Sturmian bounds for H₆⁵⁺ as a piece of the triangular lattice

Nuclei 1–6, each of charge 1, are fixed in the xy plane at (0,0), (2,0), (4,0), (5,1), (7,1) and (9,1), with x in units of 0.6 and y in units of 0.6√3. An electron in ℝ³, at distances r₁, …, r₆ from them, has H = −½Δ − 1/r₁ − … − 1/r₆ in atomic units. We enclose its ground energy E.

Bounds are rounded outwards (lower ones down, upper ones up), and the ratios Mv/v up for E's lower bound and down for its upper one. Gaps and percentages of −E come from the printed bounds.

The point group C₂h makes the sites within {1,6}, {2,5} and {3,4} equivalent. The table gives the distances Rᵢⱼ, the potential of the other charges Zⱼ, and ⟨H⟩ (rounded up) in each nucleus's own 1s orbital. Distances, overlaps and matrices are shown rounded, but used unrounded.
site | to 1 | to 2 | to 3 | to 4 | to 5 | to 6 | Σ Zⱼ/Rᵢⱼ | 1s energy
1 | 0 | 1.2 | 2.4 | 3.17 | 4.33 | 5.50 | 1.98 | −2.29
2 | 1.2 | 0 | 1.2 | 2.08 | 3.17 | 4.33 | 2.69 | −2.83
3 | 2.4 | 1.2 | 0 | 1.2 | 2.08 | 3.17 | 2.88 | −3.00
Site 3 gives E ≤ −3.00, and merging all 6 units of charge gives E ≥ −18.

In the inner product of −½Δ + k²/2, k/rᵢ = Σₙ Pᵢₙ/n, where Pᵢₙ projects on the n² Sturmians of shell n about site i (hydrogen orbitals, all with exponent k). So H ≥ −k²/2 exactly when K = Σ ZᵢPᵢₙ/n is at most k (Birman–Schwinger). Past shell N, replacing 1/n by 1/(N+1) raises K and gives a lower bound on E, while replacing it by 0 gives an upper bound. As Σₙ Pᵢₙ = 1, either leaves a finite matrix.

For N = 1, K ≤ 3 + ½Σ ZᵢPᵢ₁, and that sum's nonzero eigenvalues are those of Mᵢⱼ = S(Rᵢⱼ)Zⱼ, with the overlap S(R) = (1+kR)e^(−kR). For a positive v, the top one lies between the least and greatest (Mv)ᵢ/vᵢ (Collatz–Wielandt). At k = 3.6, S(1.2) = 0.071, S(2.08) = 0.0048, S(2.4) = 0.0017 and the rest are under 0.0005. Here are M, with its columns summed over equivalent sites, and a v:
M | 1,6 | 2,5 | 3,4 | v | Mv/v
1 | 1.000 | 0.071 | 0.002 | 1 | 1.073
2 | 0.071 | 1.000 | 0.076 | 1 | 1.147
3 | 0.002 | 0.076 | 1.071 | 1 | 1.149
So K ≤ 3 + 1.149/2 ≤ 3.6, and E ≥ −6.48.
For the upper bound, K ≥ Σ ZᵢPᵢ₁. At k = 1.78, S(1.2) = 0.370, S(2.08) = 0.116, S(2.4) = 0.074, S(3.17) = 0.023, S(4.33) = 0.0039 and S(5.50) = 0.00061. Here are M, with its columns summed over equivalent sites, and a v:
M | 1,6 | 2,5 | 3,4 | v | Mv/v
1 | 1.001 | 0.374 | 0.097 | 2 | 1.991
2 | 0.374 | 1.023 | 0.487 | 4 | 1.818
3 | 0.097 | 0.487 | 1.370 | 5 | 1.798
So K reaches 1.798 ≥ 1.78, and E ≤ −1.5842.

More shells, with k tuned, give these bounds in interval arithmetic. Only functions invariant under C₂h are needed, as the ground state is positive.
N | functions | tail 6/(N+1) | lower | upper | gap/(−E) | time
1 | 3 | 3 | −6.37 | −1.62 | 138% | 10 ms
2 | 12 | 2 | −4.26 | −2.27 | 58% | 10 ms
3 | 30 | 3/2 | −3.72 | −2.77 | 28% | 10 ms
4 | 60 | 6/5 | −3.55 | −3.08 | 14% | 20 ms
6 | 168 | 6/7 | −3.47 | −3.36 | 3.2% | 40 ms
8 | 360 | 2/3 | −3.446 | −3.414 | 0.93% | 0.1 s
12 | 1092 | 6/13 | −3.4395 | −3.4315 | 0.23% | 1.8 s
14 | 1680 | 2/5 | −3.4385 | −3.4334 | 0.15% | 4.3 s
From N = 8 to 14 the gap falls like N^−3.3. The upper bound passes site 3's −3.00 by N = 4. An uncertified Ritz calculation in 294 Gaussians gives −3.4366.

A cut only misprices the weight beyond it. Here, uncertified, are the N = 14 trial state's weights ⟨Pᵢₙ⟩ in percent, the Gaussians' ⟨1/rᵢ⟩ = −∂E/∂Zᵢ, and the same derivative of the N = 2 lower bound.
site | n=1 | 2 | 3 | 4 | 5 | 6 | 7 | n>7 | ⟨1/rᵢ⟩ | at N=2
1 | 1.4 | 5.7 | 14.5 | 22.3 | 22.8 | 15.9 | 7.8 | 9.6 | 0.402 | 0.854
2 | 15.3 | 22.5 | 27.2 | 18.6 | 8.8 | 3.5 | 1.5 | 2.6 | 0.723 | 1.14
3 | 39.0 | 34.4 | 17.4 | 6.0 | 1.4 | 0.7 | 0.3 | 0.8 | 1.08 | 1.40
So ⟨−½Δ⟩ ≈ −3.437 + 2×0.402 + 2×0.723 + 2×1.08 ≈ 0.97. Cutting only some sites from 8 shells to 2 drops the lower bound from −3.446 to −3.888 for {1,6} (13% of −E), −3.613 for {2,5} (4.9%) and −3.498 for {3,4} (1.5%).

Changing the charge of {1,6}, at N = 8:
charge | E
0.25 | [−2.855, −2.840]
0.5 | [−3.049, −3.029]
0.75 | [−3.246, −3.220]
1 | [−3.446, −3.414]
1.25 | [−3.653, −3.612]
1.5 | [−3.876, −3.814]
E is concave in it, with slope −2⟨1/r₁⟩. So the chords from 1 to 0.25 and 1.5 prove 0.37 ≤ ⟨1/r₁⟩ ≤ 0.462.